A wire network of seven cells at flux 1/3 per square

1 1 1 2
3 4 1 5
3 6 7 7

Equal digits mark the unit squares of one cell, and thin wires follow the cells' outlines. With f = 1/3 flux quanta per square, bound the lowest eigenvalue λ of (−i d/ds − a)², where a is the vector potential along a wire and junctions are Kirchhoff. In a superconductor, λ sets the Little–Parks shift of Tc.

Bounds are rounded outwards (lower ones down, upper ones up). Percentages come from the printed bounds.

From the picture's lower left corner, the junctions are at A(3, 3), B(0, 2), C(1, 2), D(3, 2), E(4, 2), F(1, 1), G(2, 1), H(3, 1), I(4, 1), J(1, 0), K(2, 0). A ring of length P whose flux is δ from an integer costs at least (2πδ/P)². Share out each wire's kinetic energy among rings:

cells enclosed | wires | P | flux | level | share | share×level ≥
2 | AD AE DE | 4 | 1/3 | π²/36 | 1/4 | 0.0685
3 | BC BJ CF FJ | 6 | 2/3 | π²/81 | 1/4 | 0.0304
4 | CF CG FG | 4 | 1/3 | π²/36 | 1/4 | 0.0685
5 | DE DH EI HI | 4 | 1/3 | π²/36 | 1/4 | 0.0685
6 | FG FJ GK JK | 4 | 1/3 | π²/36 | 1/4 | 0.0685
7 | GH GK HI IK | 6 | 2/3 | π²/81 | 1/4 | 0.0304
1, 4 | AB AD BC CF DH FG GH | 10 | 5/3 | π²/225 | 1/2 | 0.0219
1, 2, 5, 7 | AB AE BC CG EI GK IK | 14 | 8/3 | π²/441 | 1/4 | 0.0055
1, 3, 4, 6 | AB AD BJ DH GH GK JK | 12 | 8/3 | π²/324 | 1/4 | 0.0076

No wire's shares may exceed 1 in all, and each wire collects share×level from every ring through it. The phase θ is for later.

wire | cells beside it | ℓ | θ = 2πf∫x dy | share used | cost per probability
AB | 1 | 4 | 0 | 1 | 0.0219 + 0.0055 + 0.0076 = 0.0350
AD | 1, 2 | 1 | −2π | 1 | 0.0685 + 0.0219 + 0.0076 = 0.0980
AE | 2 | 2 | −8π/3 | 1/2 | 0.0685 + 0.0055 = 0.0740
BC | 1, 3 | 1 | 0 | 1 | 0.0304 + 0.0219 + 0.0055 = 0.0578
BJ | 3 | 3 | 0 | 1/2 | 0.0304 + 0.0076 = 0.0380
CF | 3, 4 | 1 | −2π/3 | 1 | 0.0304 + 0.0685 + 0.0219 = 0.1208
CG | 1, 4 | 2 | −4π/3 | 1/2 | 0.0685 + 0.0055 = 0.0740
DE | 2, 5 | 1 | 0 | 1/2 | 0.0685 + 0.0685 = 0.1370
DH | 1, 5 | 1 | −2π | 1 | 0.0685 + 0.0219 + 0.0076 = 0.0980
EI | 5 | 1 | −8π/3 | 1/2 | 0.0685 + 0.0055 = 0.0740
FG | 4, 6 | 1 | 0 | 1 | 0.0685 + 0.0685 + 0.0219 = 0.1589
FJ | 3, 6 | 1 | −2π/3 | 1/2 | 0.0304 + 0.0685 = 0.0989
GH | 1, 7 | 1 | 0 | 1 | 0.0304 + 0.0219 + 0.0076 = 0.0599
GK | 6, 7 | 1 | −4π/3 | 1 | 0.0685 + 0.0304 + 0.0055 + 0.0076 = 0.1120
HI | 5, 7 | 1 | 0 | 1/2 | 0.0685 + 0.0304 = 0.0989
IK | 7 | 3 | −8π/3 | 1/2 | 0.0304 + 0.0055 = 0.0359
JK | 6 | 1 | 0 | 1/2 | 0.0685 + 0.0076 = 0.0761

The cheapest wire bounds the whole, so λ ≥ 0.0350, set by AB. From above, London's trial state has constant modulus. If its phase winds (2, 0, 1, 0, 0, 0, 1) times around the cells, its loop currents 2πj obey Kirchhoff's equations, with lengths as resistances and winding − flux as the source:

10j₁ − j₂ − j₃ − 2j₄ − j₅ − j₇ = 2 − 4/3
−j₁ + 4j₂ − j₅ = −1/3
−j₁ + 6j₃ − j₄ − j₆ = 1 − 2/3
−2j₁ − j₃ + 4j₄ − j₆ = −1/3
−j₁ − j₂ + 4j₅ − j₇ = −1/3
−j₃ − j₄ + 4j₆ − j₇ = −1/3
−j₁ − j₅ − j₆ + 6j₇ = 1 − 2/3

Thus j ≈ (0.0399, −0.0956, 0.0354, −0.0758, −0.0890, −0.0851, 0.0332), and Σj×(right side) ≈ 0.1646. Times 4π², over the total length 26, this gives λ ≤ 0.2500. The windings (1, 1, 1, 0, 0, 0, 1) give the next-lowest value, 0.3320.

Solving on each wire gives an exact count. The levels below k² number Σ⌊kℓ/π⌋ plus the negative pivots of the Hermitian matrix with diagonal Σ cot kℓ and off-diagonals −Σexp(iθ)/sin kℓ.

Here every kℓ is below π, so only the pivots count.

k | pivots, A to K | count
0.4147 | 3.10, 2.20, 2.65, 4.22, 3.58, 4.20, 5.84, 4.15, 2.33, 1.74, 0.011 | 0
0.4148 | 3.10, 2.20, 2.65, 4.22, 3.58, 4.20, 5.84, 4.14, 2.33, 1.73, −0.0035 | 1

The count gives 0.171976 ≤ λ ≤ 0.172060. The rings reach 20% of that upper bound, and London's exceeds it by 45%.

The three methods at this and other fields:

flux f | rings' bound, best shares | λ | London's bound | windings
1/16 | 0.0353 | 0.0571 to 0.0572 | 0.0643 | (0, 0, 0, 0, 0, 0, 0)
1/8 | 0.0501 | 0.0930 to 0.0931 | 0.102 | (1, 0, 0, 0, 0, 0, 0)
3/16 | 0.0610 | 0.135 to 0.136 | 0.204 | (1, 0, 0, 0, 0, 0, 1)
1/4 | 0.0649 | 0.153 to 0.154 | 0.197 | (1, 0, 1, 0, 0, 0, 1)
1/3 | 0.0375 | 0.171976 to 0.172060 | 0.250 | (2, 0, 1, 0, 0, 0, 1)
3/8 | 0.0745 | 0.171 to 0.172 | 0.285 | (2, 0, 1, 0, 0, 0, 1)
1/2 | 0.0752 | 0.144 to 0.145 | 0.313 | (2, 0, 1, 1, 1, 0, 1)